An expectation value from energy bounds for a linear rotor in an axial field

(a) A linear rotor has H = L² + V with V = −cos θ + 4 cos²θ, in units of its rotational constant. E₀ is its lowest energy with L_z = 1. Enclose ⟨cos²θ⟩₀, the average in the eigenstate of energy E₀.
(b) As in (a), with V = −16 cos θ + 4 cos²θ.

Bounds are rounded outwards (lower ones down, upper ones up). Gaps and percentages come from the rounded numbers as printed.

(a) Writing ψ = f(θ) sin θ e^(iϕ) turns H into −∇² + V on f, where ∇²f = f″ + 3f′ cot θ, with weight sin³θ, and V gains the constant 2. With c = cos θ ∈ [−1, 1] and the constant 2 included, V = 4c² − c + 2.

If H + λO ≥ e, then E₀ + λ⟨O⟩₀ ≥ e. With an upper bound on E₀, each sign of λ bounds ⟨O⟩₀ from one side. Here O = c². Take f = 1 + c/6 − c²/3, so that f′ = (2c/3 − 1/6) sin θ. Averaging over the normalized measure, ⟨cⁿ⁺²⟩/⟨cⁿ⟩ = (n + 1)/(n + 5) and odd moments vanish, so ⟨c²⟩ = 1/5, ⟨c⁴⟩ = 3/35 and ⟨c⁶⟩ = 1/21. Then
  norm = ⟨c⁴/9 − c³/9 − 23c²/36 + c/3 + 1⟩ = 1/105 − 23/180 + 1 = 1111/1260
  kinetic = ⟨−4c⁴/9 + 2c³/9 + 5c²/12 − 2c/9 + 1/36⟩ = −4/105 + 1/12 + 1/36 = 23/315
  potential = ⟨4c⁶/9 − 5c⁵/9 − 20c⁴/9 + 7c³/4 + 43c²/18 − c/3 + 2⟩ = 4/189 − 4/21 + 43/90 + 2 = 4363/1890
and E₀ ≤ (23/315 + 4363/1890)/(1111/1260) = 9002/3333 < 2.7009. That decimal is used below.

For real W(θ), integrating ‖f′ + Wf‖² by parts gives H = A†A + U, with A = d/dθ + W and U = V + div W − W², where div W = W′ + 3W cot θ. As A†A ≥ 0, H ≥ inf U, and a number lies under U if the difference can be written with no negative term.

With λ = 2, V becomes 6c² − c + 2. For W = (7/40 − 21c/20) sin θ,
  div W = −21c²/4 + 7c/10 + 21/20 and W² = −441c⁴/400 + 147c³/400 + 343c²/320 − 147c/400 + 49/1600
  U = 441c⁴/400 − 147c³/400 − 103c²/320 + 27c/400 + 4831/1600
  U − 179/60 = (c + 1/3)²[(441/400)(c − 1/2)² + 3/200] + (3/800)(1 − c) ≥ 0
so H + 2O ≥ 179/60 > 2.983. Hence ⟨O⟩₀ ≥ (179/60 − 2.7009)/2 = 8473/60000 > 0.141.

With λ = −2, V becomes 2c² − c + 2. For W = (17/80 − 3c/8) sin θ,
  div W = −15c²/8 + 17c/20 + 3/8 and W² = −9c⁴/64 + 51c³/320 + 611c²/6400 − 51c/320 + 289/6400
  U = 9c⁴/64 − 51c³/320 + 189c²/6400 + 3c/320 + 14911/6400
  U − 2329/1000 = (c + 1/10)²[(9/64)(c − 2/3)² + 1/1280] + (3/1280)(c − 3/10)² ≥ 0
so H − 2O ≥ 2329/1000 = 2.329. Hence ⟨O⟩₀ ≤ (2329/1000 − 2.7009)/(−2) = 3719/20000 < 0.186.

So 0.141 ≤ ⟨cos²θ⟩₀ ≤ 0.186, a gap of 23% of the observable's standard deviation (0.194). Numerically (uncertified) ⟨cos²θ⟩₀ ≈ 0.1717. On the same scale the lower bound misses it by 16%, and the upper by 7.4%.

(b) With c = cos θ ∈ [−1, 1] and the constant 2 included, V = 4c² − 16c + 2.

Take f = 1 + 3c + 5c²/2, so that f′ = (−5c − 3) sin θ. Averaging over the normalized measure, ⟨cⁿ⁺²⟩/⟨cⁿ⟩ = (n + 1)/(n + 5) and odd moments vanish, so ⟨c²⟩ = 1/5, ⟨c⁴⟩ = 3/35 and ⟨c⁶⟩ = 1/21. Then
  norm = ⟨25c⁴/4 + 15c³ + 14c² + 6c + 1⟩ = 15/28 + 14/5 + 1 = 607/140
  kinetic = ⟨−25c⁴ − 30c³ + 16c² + 30c + 9⟩ = −15/7 + 16/5 + 9 = 352/35
  potential = ⟨25c⁶ − 40c⁵ − 343c⁴/2 − 170c³ − 64c² − 4c + 2⟩ = 25/21 − 147/10 − 64/5 + 2 = −1021/42
and E₀ ≤ (352/35 − 1021/42)/(607/140) = −5986/1821 < −3.287. That decimal is used below.

With λ = 5, V becomes 9c² − 16c + 2. For W = (17/8 − 5c/4) sin θ,
  div W = −25c²/4 + 17c/2 + 5/4 and W² = −25c⁴/16 + 85c³/16 − 189c²/64 − 85c/16 + 289/64
  U = 25c⁴/16 − 85c³/16 + 365c²/64 − 35c/16 − 81/64
  U + 31/20 = (c − 3/10)²[(1 − c)(45/16 − 25c/16) + 3/32] + (1/32)(c − 4/5)² + 9/3200 ≥ 0
so H + 5O ≥ −31/20 = −1.55. Hence ⟨O⟩₀ ≥ (−31/20 + 3.287)/5 = 1737/5000 > 0.347.

With λ = −5, V becomes −c² − 16c + 2. For W = (11/4 − 21c/50) sin θ,
  div W = −21c²/10 + 11c + 21/50 and W² = −441c⁴/2500 + 231c³/100 − 73861c²/10000 − 231c/100 + 121/16
  U = 441c⁴/2500 − 231c³/100 + 42861c²/10000 − 269c/100 − 2057/400
  U + 57/10 = (c − 1/2)²[(1 − c)(4893/2500 − 441c/2500) + 1487/25200] + (58081/630000)(c − 367/482)² ≥ 0
so H − 5O ≥ −57/10 = −5.7. Hence ⟨O⟩₀ ≤ (−57/10 + 3.287)/(−5) = 2413/5000 < 0.483.

So 0.347 ≤ ⟨cos²θ⟩₀ ≤ 0.483, a gap of 53% of the observable's standard deviation (0.257). Numerically (uncertified) ⟨cos²θ⟩₀ ≈ 0.4222. On the same scale the lower bound misses it by 29%, and the upper by 24%.